A one-dimensional cluster A₃B₃ with contact forces

The real line holds three bosons A of mass 9 and three bosons B of mass 5. H = Σpᵢ²/2mᵢ + Σgᵢⱼδ(xᵢ − xⱼ) over 15 pairs (ħ = 1), where g(AA) = 1, g(AB) = −3 and g(BB) = −2. Is A₃B₃ stable, and where is the bottom E of its spectrum?

Decimal bounds, including those on the margin of stability, are rounded outwards (lower ones down, upper ones up). Percentages come from the printed bounds.

A pair of reduced mass μ has the cusp exp(−κ|x|), with κ = −μg: κ(AA) = −1 × 9/2 = −9/2, κ(AB) = 3 × 45/14 = 135/14 and κ(BB) = 2 × 5/2 = 5. So AB is bound at −½ × 135/14 × 3 = −405/28 and B₂ is bound at −½ × 5 × 2 = −5.

Hall–Post: the internal kinetic energy is the sum of the pairs' relative ones with weights (mᵢ + mⱼ)/42, and each weight divides that pair's energy. Dropping the AA repulsion leaves E ≥ −9 × (405/28)/(1/3) − 3 × 5/(5/21) = −12699/28 ≥ −453.5358.

Barta: E is at least the least Hψ/ψ of any positive ψ. The product ψ of the 15 cusps cancels every δ, and decays in each gap at the rate a = Σκ of the pairs spanning it. With vᵢ = −∂ᵢ ln ψ/mᵢ, the ten orderings up to reflection have
ordering | a | v | Hψ/ψ = −Σ½mv² | probability
AAABBB | 279/14, 342/7, 1215/14, 475/7, 545/14 | −31/14, −45/14, −59/14, 53/14, 81/14, 109/14 | −11747/28 | 0.0316
AABABB | 279/14, 342/7, 689/14, 475/7, 545/14 | −31/14, −45/14, −1/14, −29/14, 81/14, 109/14 | −9047/28 | 0.0557
AABBAB | 279/14, 342/7, 689/14, 277/7, 545/14 | −31/14, −45/14, −1/14, 27/14, 1/14, 109/14 | −44969/196 | 0.0955
AABBBA | 279/14, 342/7, 689/14, 277/7, 279/14 | −31/14, −45/14, −1/14, 27/14, 55/14, 31/14 | −27149/196 | 0.1866
ABAABB | 279/14, 277/7, 689/14, 475/7, 545/14 | −31/14, −55/14, −15/14, −29/14, 81/14, 109/14 | −62789/196 | 0.0688
ABABAB | 279/14, 277/7, 689/14, 277/7, 545/14 | −31/14, −55/14, −15/14, 27/14, 1/14, 109/14 | −6347/28 | 0.1179
ABABBA | 279/14, 277/7, 689/14, 277/7, 279/14 | −31/14, −55/14, −15/14, 27/14, 55/14, 31/14 | −26609/196 | 0.2304
ABBAAB | 279/14, 277/7, 689/14, 277/7, 545/14 | −31/14, −55/14, −27/14, 15/14, 1/14, 109/14 | −6347/28 | 0.1179
BAAABB | 545/14, 277/7, 689/14, 475/7, 545/14 | −109/14, −1/14, −15/14, −29/14, 81/14, 109/14 | −80609/196 | 0.0352
BAABAB | 545/14, 277/7, 689/14, 277/7, 545/14 | −109/14, −1/14, −15/14, 27/14, 1/14, 109/14 | −62249/196 | 0.0604
The least value, in AAABBB, proves E ≥ −11747/28 ≥ −419.5358. The probabilities go as 1/Πa, and averaging with their unrounded values gives E ≤ −219.4400.

The v need not be a gradient. Squaring ∂ᵢ + mᵢvᵢ proves E ≥ −max Σ½mv² whenever the separation speeds of two neighbours, before and after their exchange, add up to at least −2g: −2 for AA, 6 for AB and 4 for BB. The optimum rounds to this, with v reversed and negated in mirror images.
ordering | v | Σ½mv²
AAABBB | −1.41, −2.41, −3.41, 2.34, 4.34, 6.34 | 248.67635
AABABB | −2.32, −3.32, −0.68, −0.43, 4.79, 6.79 | 248.43015
AABBAB | −2.75, −3.75, −0.62, 1.38, 2.16, 7.07 | 248.99195
AABBBA | −3.06, −4.06, −0.49, 1.51, 3.51, 4.6 | 248.63315
ABAABB | −3.29, −3.41, −0.05, −1.05, 4.67, 6.67 | 248.4957
ABABAB | −3.77, −3.69, −0.82, 1.57, 1.85, 7.09 | 248.25785
ABABBA | −4.09, −3.73, −1.3, 1.7, 3.7, 4.46 | 248.6259
ABBAAB | −4.06, −3.54, −1.54, 2.07, 1.07, 6.71 | 248.42855
BAAABB | −5.95, 0.17, −0.83, −1.83, 4.23, 6.23 | 248.5709
BAABAB | −6.54, −0.62, −1.62, 1.38, 1.32, 6.8 | 248.6704
In BAABAB, for instance, BA has 5.92 + 0.08 = 6 with ABABAB, AA has 2 × (−1) = −2, AB has 3 + 3 = 6 with BABAAB, BA has −0.06 + 6.06 = 6 with BAAABB and AB has 5.48 + 0.52 = 6 with BAABBA. Hence E ≥ −248.99195.

For an upper bound, let the rate in a gap depend freely on the two groups that it separates: a = 29.7 for A–A₂B₃, 35 for B–A₃B₂, 56 for A₂–AB₃, 47.1 for AB–A₂B₂, 61.1 for B₂–A₃B, 78.5 for A₃–B₃ and 55.9 for A₂B–AB₂.
ordering | probability, rounded to sum to 1 | v | Σ½mv² | contacts Σga
AAABBB | 0.0550 | −3.3, −263/90, −2.5, 3.48, 5.22, 7 | 336.5 | 29.7 + 56 − 235.5 − 122.2 − 70 = −342
AABABB | 0.0773 | −3.3, −263/90, 0.02, −26/45, 5.22, 7 | 279.6 | 29.7 − 168 − 167.7 − 183.3 − 70 = −559.3
AABBAB | 0.1002 | −3.3, −263/90, 0.02, 1.76, 121/90, 7 | 225.8 | 29.7 − 168 − 111.8 − 141.3 − 105 = −496.4
AABBBA | 0.1181 | −3.3, −263/90, 0.02, 1.76, 3.48, 3.3 | 174.5 | 29.7 − 168 − 111.8 − 94.2 − 89.1 = −433.4
ABAABB | 0.0918 | −3.3, −3.48, −44/45, −26/45, 5.22, 7 | 275.7 | −89.1 − 141.3 + 55.9 − 183.3 − 70 = −427.8
ABABAB | 0.1191 | −3.3, −3.48, −44/45, 1.76, 121/90, 7 | 222.0 | −89.1 − 141.3 − 167.7 − 141.3 − 105 = −644.4
ABABBA | 0.1404 | −3.3, −3.48, −44/45, 1.76, 3.48, 3.3 | 170.6 | −89.1 − 141.3 − 167.7 − 94.2 − 89.1 = −581.4
ABBAAB | 0.1191 | −3.3, −3.48, −1.76, 44/45, 121/90, 7 | 222.0 | −89.1 − 94.2 − 167.7 + 47.1 − 105 = −408.9
BAAABB | 0.0779 | −7, −121/90, −44/45, −26/45, 5.22, 7 | 327.1 | −105 + 47.1 + 55.9 − 183.3 − 70 = −255.3
BAABAB | 0.1011 | −7, −121/90, −44/45, 1.76, 121/90, 7 | 273.3 | −105 + 47.1 − 167.7 − 141.3 − 105 = −471.9
The unrounded entries give E ≤ −238.3120, and sums of 3, 8 and 24 such functions, which lack in–out correlation between identical particles, give −239.4884, −240.0463 and −240.4626 (1.3 s).

Against E ≤ −240.4626, relative gaps are 89% for Hall–Post, 74% for Barta and 3.4% for the unrounded v, whose bound is −248.5721 (40 ms). Dropping the AA repulsion lowers that to −285.001. Uncertified, the optimum's multipliers (and the trial state) give probability 0.099 (0.130) to ABABBA, 0.108 (0.120) to ABBAAB and 0.112 (0.120) to ABABAB, the trial state's three likeliest orderings, while ⟨δ⟩ is 10.35 (11.98) for AA, 16.22 (15.88) for AB and 15.04 (14.72) for BB.

The same bound on the fragments gives thresholds of at least −171.2791 for A + A₂B₃, at least −122.9396 for B + A₃B₂, at least −98.9425 for AB + A₂B₂, at least −92.7544 for A₂ + AB₃, at least −72.7895 for A₂B + AB₂, at least −47.2931 for B₂ + A₃B and −20 for A₃ + B₃. So A₃B₃ is stable, by at least 69.1835, or about 29% of |E|.